Ising model on the centred rectangular lattice, with J₁, J₄, J₅ and h

The infinite centred rectangular lattice consists of the integer points (x, y) with x + y even, with metric R² = x² + 2y². Each site has a spin σ = ±1, and H = Σ J σᵢσⱼ − Σ h σᵢ, counting each pair once, with couplings labelled by symmetry class.

class | R² | example | pairs per site
1 | 3 | (0,0) to (1,1) | 2
4 | 11 | (0,0) to (3,1) | 2
5 | 12 | (0,0) to (2,2) | 2

Bound the ground-state energy per site, E₀, for (J₁, J₄, J₅, h) = (5, 1, 3, 3), (4, 1, 3, 1), (5, −1, 1, 1), (−3, 1, 1, 2), (3, 1, 1, 1) and (−4, −1, 1, 2).

With spatial averages M = ⟨σ⟩ and C = ⟨σᵢσⱼ⟩, the energy per site is E = 2J₁C₁ + 2J₄C₄ + 2J₅C₅ − hM. An inequality that holds in every state of a small cluster can be averaged over all the cluster's symmetry images. That makes it a linear constraint on these moments in any configuration, periodic or not. Below, a, b, c, … are the values on a cluster's sites, in order, and brackets give the classes of their pairs. Each step adds a constraint that the last optimum violates, and minimizes E again. The steps were picked from a wider search, with the final certificate known.

For (5, 1, 3, 3), E = −3M + 10C₁ + 2C₄ + 6C₅. Term by term, E ≥ −21 at the moments (M, C₁, C₄, C₅) = (1, −1, −1, −1).
On the pair a (0,0), b (2,2) [in class 5], L₁ = ⟨(1−a)(1−b)⟩ = 1 − 2M + C₅ ≥ 0. It was −2 at the last optimum; now linear programming gives E ≥ −18 at (0, −1, −1, −1).
On the straight row a (0,0), b (1,1), c (2,2) [ab, bc in class 1; ac in 5], ⟨(a+b+c)²⟩ = 3 + 4C₁ + 2C₅ ≥ 1, as the sum is odd, so L₂ = 1 + 2C₁ + C₅ ≥ 0. It was −2; now E ≥ −9 at (1, −1, −1, 1).
On (0,0), (1,1) [in class 1], L₃ = ⟨(1−a)(1−b)⟩ = 1 − 2M + C₁ ≥ 0. It was −2; now E ≥ −25/3 at (1/3, −1/3, −1, −1/3).
On (1,−1), (0,0), (3,1) [ab in 1; bc in 4; ac in 5], (a+b+c)² ≥ 1 gives L₄ = 1 + C₁ + C₄ + C₅ ≥ 0. It was −2/3; now E ≥ −7 at (1/3, −1/3, −1/3, −1/3).
The certificate is E + 7 = (1/2)L₁ + (7/2)L₂ + L₃ + 2L₄, in which no term is negative. From above, a search of periodic cells suggests σ = −1 only where y ≡ 0 mod 3 (3-site cell). Per cell 4 of 6, 4 of 6 and 4 of 6 pairs are antiparallel, which matches the optimum, so E₀ = −7.
Relative to the ordering energy (a uniformly random configuration’s energy minus this one’s), 7, the gap went 200%, 157%, 29%, 19%, 0, and dropping one constraint reopens it to 7.1% (L₁), 100% (L₂), 29% (L₃) or 19% (L₄). For general couplings the multipliers are (8J₅ + h − 4J₁ − 4J₄)/6 on L₁, (4J₁ − 8J₄ + 4J₅ − h)/6 on L₂, (2J₁ + 2J₄ − 4J₅ + h)/3 on L₃ and 2J₄ on L₄. Varying h alone, the proof holds for 0 ≤ h ≤ 24.

For (4, 1, 3, 1), E = −M + 8C₁ + 2C₄ + 6C₅. With L₁ to L₄, E ≥ −6 at (0, 0, 0, −1).
The certificate is E + 6 = (1/2)L₁ + 3L₂ + 2L₄ + (1/2)(1 + C₅). Take σ = −1 only where y ≡ 0, 1 mod 4 (4-site cell). Per cell 4 of 8, 4 of 8 and 8 of 8 pairs are antiparallel, which matches the optimum, so E₀ = −6.
Relative to the ordering energy, 6, dropping one constraint reopens the gap to 8.3% (L₁), 100% (L₂) or 33% (L₄). For general couplings the multipliers are h/2 on L₁, J₁ − J₄ on L₂, 2J₄ on L₄ and (4J₅ − 2J₁ − 2J₄ − h)/2 on (1 + C₅). Varying h alone, the proof holds for 0 ≤ h ≤ 2. Above 2 the structure is beaten by σ = −1 only where y ≡ 0 mod 3 (3-site cell), with moments (1/3, −1/3, −1/3, −1/3).

For (5, −1, 1, 1), E = −M + 10C₁ − 2C₄ + 2C₅. With L₁ to L₄, E ≥ −10 at (0, −1, 1, 1).
On the sites of L₄, (a+b−c)² ≥ 1 gives L₅ = 1 + C₁ − C₄ − C₅ ≥ 0. It was −2; now E ≥ −19/3 at (1/3, −1/3, 1, −1/3).
The certificate is E + 19/3 = (23/6)L₂ + (1/2)L₃ + (11/6)L₅ + (1/6)(1 − C₄). Take σ = −1 only where x ≡ 0 mod 3 (3-site cell). Per cell 4 of 6, 0 of 6 and 4 of 6 pairs are antiparallel, which matches the optimum, so E₀ = −19/3.
Relative to the ordering energy, 19/3, the gap went 58%, 0, and dropping one constraint reopens it to 121% (L₂), 11% (L₃) or 58% (L₅). The simpler choice of σ = −1 only where x ≡ 0 mod 2 (2-site cell) has moments (0, −1, −1, 1), so the certificate's nonzero term is 1 − C₄ = 2, and it lies (1/6)·2 = 1/3 above the lower bound.

For (−3, 1, 1, 2), E = −2M − 6C₁ + 2C₄ + 2C₅. With L₁ to L₅, E ≥ −10 at (0, 1, −1, −1).
On the sites of L₂, (a−b+c)² ≥ 1 gives L₆ = 1 − 2C₁ + C₅ ≥ 0. It was −2; now E ≥ −8 at (1, 1, −1, 1).
On (0,0), (3,1) [in class 4], L₇ = ⟨(1−a)(1−b)⟩ = 1 − 2M + C₄ ≥ 0. It was −2; now E ≥ −6 at (0, 1, −1, 1).
On the sites of L₄, (b+c−a)² ≥ 1 gives L₈ = 1 − C₁ + C₄ − C₅ ≥ 0. It was −2; now E ≥ −14/3 at (0, 1/3, −1, −1/3).
The certificate is E + 14/3 = (8/3)L₆ + L₇ + (2/3)L₈ + (1/3)(1 + C₄). Take σ = −1 only where x ≡ 0, 1, 2 mod 6 (6-site cell). Per cell 4 of 12, 12 of 12 and 8 of 12 pairs are antiparallel, which matches the optimum, so E₀ = −14/3.
Relative to the ordering energy, 14/3, the gap went 114%, 71%, 29%, 0, and dropping one constraint reopens it to 114% (L₆), 14% (L₇) or 29% (L₈). As C₁ = 1/3 − (1/3)L₆ − (1/3)L₈ + (1/3)(1 + C₄), any configuration within ε of E₀ has 1/3 − (1/2)ε ≤ C₁ ≤ 1/3 + ε.

For (3, 1, 1, 1), E = −M + 6C₁ + 2C₄ + 2C₅. With L₁ to L₈, E ≥ −6 at (0, −1, −1, 1).
The certificate is E + 6 = 2L₂ + (1/2)L₃ + (3/2)(1 + C₁) + 2(1 + C₄). Take σ = −1 only where x ≡ 0 mod 2 (2-site cell). Per cell 4 of 4, 4 of 4 and 0 of 4 pairs are antiparallel, which matches the optimum, so E₀ = −6.
As C₅ = 1 + L₂ − 2(1 + C₁), and C₅ ≤ 1 always, any configuration within ε of E₀ has 1 − (4/3)ε ≤ C₅ ≤ 1.

For (−4, −1, 1, 2), E = −2M − 8C₁ − 2C₄ + 2C₅. With L₁ to L₈, E ≥ −10 at (1, 1, 1, 1).
The certificate is E + 10 = L₁ + L₆ + 6(1 − C₁) + 2(1 − C₄). Take σ = +1 everywhere. Per cell 0 of 2, 0 of 2 and 0 of 2 pairs are antiparallel, which matches the optimum, so E₀ = −10.
Relative to the ordering energy, 10, dropping one constraint reopens the gap to 20% (L₆). Dropping just L₁ costs nothing. For general couplings the multipliers are h/2 on L₁, (4J₅ − h)/2 on L₆, h − 2J₁ − 4J₅ on (1 − C₁) and −2J₄ on (1 − C₄). Varying J₅ alone, the proof holds for 1/2 ≤ J₅ ≤ 5/2.

The searches whose results were kept took 0.3 s.